Casimir bounds for Mn₃Cu₂ as a trigonal bipyramid without equatorial bonds

Sites 1, 5 are Cu²⁺ (s = 1/2); sites 2, 3, 4 are Mn²⁺ (s = 5/2). H = Σ J Sᵢ·Sⱼ over 6 bonds (model values, cm⁻¹):
J = 10 on 1–4, 2–5, 3–5
J = −10 on 1–5
J = 6 on 2–4, 3–4
Bound E₀, the lowest of its 864 energies, by splitting H into solvable pieces.

Bounds are rounded outwards (lower ones down, upper ones up). Gaps, the slack and its shares come from the printed numbers.

If H is a sum of pieces, E₀ is at least the sum of their lowest eigenvalues. S(A) sums the spins on the sites A, so S(A)² = Σ s(s+1) + 2Σ Sᵢ·Sⱼ. Two such spins of sizes a and b, coupled to c (written a ⊗ b → c), have S(A)·S(B) = [c(c+1) − a(a+1) − b(b+1)]/2. Images are under (2 3).

Minimizing each bond, E₀ ≥ −3×10×(1/2)×(5/2 + 1) − 10×(1/2)×(1/2) − 2×6×(5/2)×(5/2 + 1) = −160. That would need S₄·S(1,2,3) = −1.75 − 2×8.75 = −19.25, below its minimum −16.25.

A star is a site with some of its neighbours. A linear program shares the couplings among stars:
  6 S₄·S(1,2,3) ≥ −6×(5/2)×(11/2 + 1) = −97.5
  10 S₅·S(2,3) ≥ −10×(1/2)×(5 + 1) = −30
  4 S₁·S₄ ≥ −4×(1/2)×(5/2 + 1) = −7
  −10 S₁·S₅ ≥ −10×(1/2)×(1/2) = −2.5
Pairs in several pieces get their full J: 6 + 4 = 10 on 1–4. So E₀ ≥ −97.5 − 30 − 7 − 2.5 = −137. Bicliques such as S(4,5)·S(1,2,3) gain nothing.

S(A)², S(B)² and S(A)·S(B) commute, so mixed pieces are solvable too, bonded or not:
  6 S(4,5)·S(1,2,3) + 6.45 S(4,5)² + S(1,2,3)² is least at 3 ⊗ 11/2 → 5/2: 6×(−19.5) + 6.45×12 + 35.75 = −3.85
  −0.9 S₁·S(2,3,5) + 0.05 S(2,3,5)² is least at 1/2 ⊗ 9/2 → 5: −0.9×2.25 + 0.05×24.75 = −0.7875
  −1.1 S₁·S(2,5) + 0.1 S(2,5)² is least at 1/2 ⊗ 2 → 5/2: −1.1×1 + 0.1×6 = −0.5 [2 images]
  −12.9 S₅·S(1,4) + 2 S(1,4)² is least at 1/2 ⊗ 2 → 5/2: −12.9×1 + 2×6 = −0.9
  3.7 S₅·S(2,3) − 1.05 S(2,3)² is least at 1/2 ⊗ 5 → 9/2: 3.7×(−3) − 1.05×30 = −42.6
Pairs in several pieces get their full J: 2 − 0.9 − 1.1 = 0 on 1–2; 6 + 4 = 10 on 1–4; 6 − 0.9 − 2×1.1 − 12.9 = −10 on 1–5; 2 + 0.1 − 2.1 = 0 on 2–3; 6 + 3.7 + 0.2 + 0.1 = 10 on 2–5; 12.9 − 12.9 = 0 on 4–5 (and pairs equivalent by symmetry). Subtract the squares' s(s+1) terms, 8.65×8.75 + 9.7×0.75 = 82.9625. So E₀ ≥ −3.85 − 0.7875 − 2×0.5 − 0.9 − 42.6 − 82.9625 = −132.1.

Any state's mean energy bounds E₀ from above. A collinear state with 4, 5 down frustrates 1–5 and gives −2×37.5 − 3×12.5 + 2.5 = −110. In a coupled state Sᵢ acts as gᵢS(A) (projection theorem), with g = 1 at first. Joining A to B adds the energy K times the product S(A)·S(B), where K = Σ J gᵢgⱼ over the bonds between them:
  Align S(2,3) to 5: g = 1/2.
  S(2,3) with S₅, 5 ⊗ 1/2 → 9/2: product (24.75 − 30 − 0.75)/2 = −3, K = 2×10×(1/2) = 10, energy −30; g scales by (30 − 3)/24.75 = 12/11 and −1/11.
  S₁ with S(2,3,5), 1/2 ⊗ 9/2 → 5: product (30 − 0.75 − 24.75)/2 = 2.25, K = −10×(−1/11) = 10/11, energy 45/22; g scales by (0.75 + 2.25)/30 = 1/10 and 9/10.
  S(1,2,3,5) with S₄, 5 ⊗ 5/2 → 5/2: product (8.75 − 30 − 8.75)/2 = −15, K = 10×(1/10) + 2×6×(27/55) = 379/55, energy −1137/11.
So E₀ ≤ −30 + 45/22 − 1137/11 = −2889/22, with S = 5/2.

method | certified E₀ | relative gap to −131.6553
6 bonds | ≥ −160.00 | 22%
+ 11 stars | ≥ −137.00 | 4.1%
+ 4 bicliques | ≥ −137.00 | 4.1%
6 pieces as above | ≥ −132.10 | 0.34%
best mixed pieces found (<0.1 s) | ≥ −132.07 | 0.31%
SDP, ⟨O†O⟩ ≥ 0 for O linear in the spins (7 moments, <0.1 s) | ≥ −174.36 | 32%
SDP, O quadratic (28 moments, <0.1 s) | ≥ −131.6643 | 0.0068%
collinear | ≤ −110.00 | 16%
coupled | ≤ −131.31 | 0.26%
diagonalization (blocks ≤ 21, <0.1 s) | −131.6554 to −131.6553 | 0

Uncertified ⟨Sᵢ·Sⱼ⟩, averaged over images, in the ground state (coupled state in brackets): −1.60 (−1.50) on 1–4, −0.17 (−0.20) on 1–5, −7.28 (−7.36) on 2–4, −1.50 (−1.50) on 2–5. The last split's slack, −131.6553 + 132.1 = 0.4447, divides among its pieces by how far their means in that state (from unrounded correlations) exceed their minima:
piece | mean | minimum | share with images
−12.9 S₅·S(1,4) + 2 S(1,4)² | −0.609 | −0.9 | 65%
6 S(4,5)·S(1,2,3) + 6.45 S(4,5)² + S(1,2,3)² | −3.801 | −3.85 | 11%
−1.1 S₁·S(2,5) + 0.1 S(2,5)² | −0.477 | −0.5 | 10%
−0.9 S₁·S(2,3,5) + 0.05 S(2,3,5)² | −0.757 | −0.7875 | 7%
3.7 S₅·S(2,3) − 1.05 S(2,3)² | −42.572 | −42.6 | 6%
Rounding makes the shares total 99%.

Diagonalization finds S = 5/2 for the ground state. It puts other total spins, led by 3/2, above −111.89, so at least 19.7653 cm⁻¹ higher.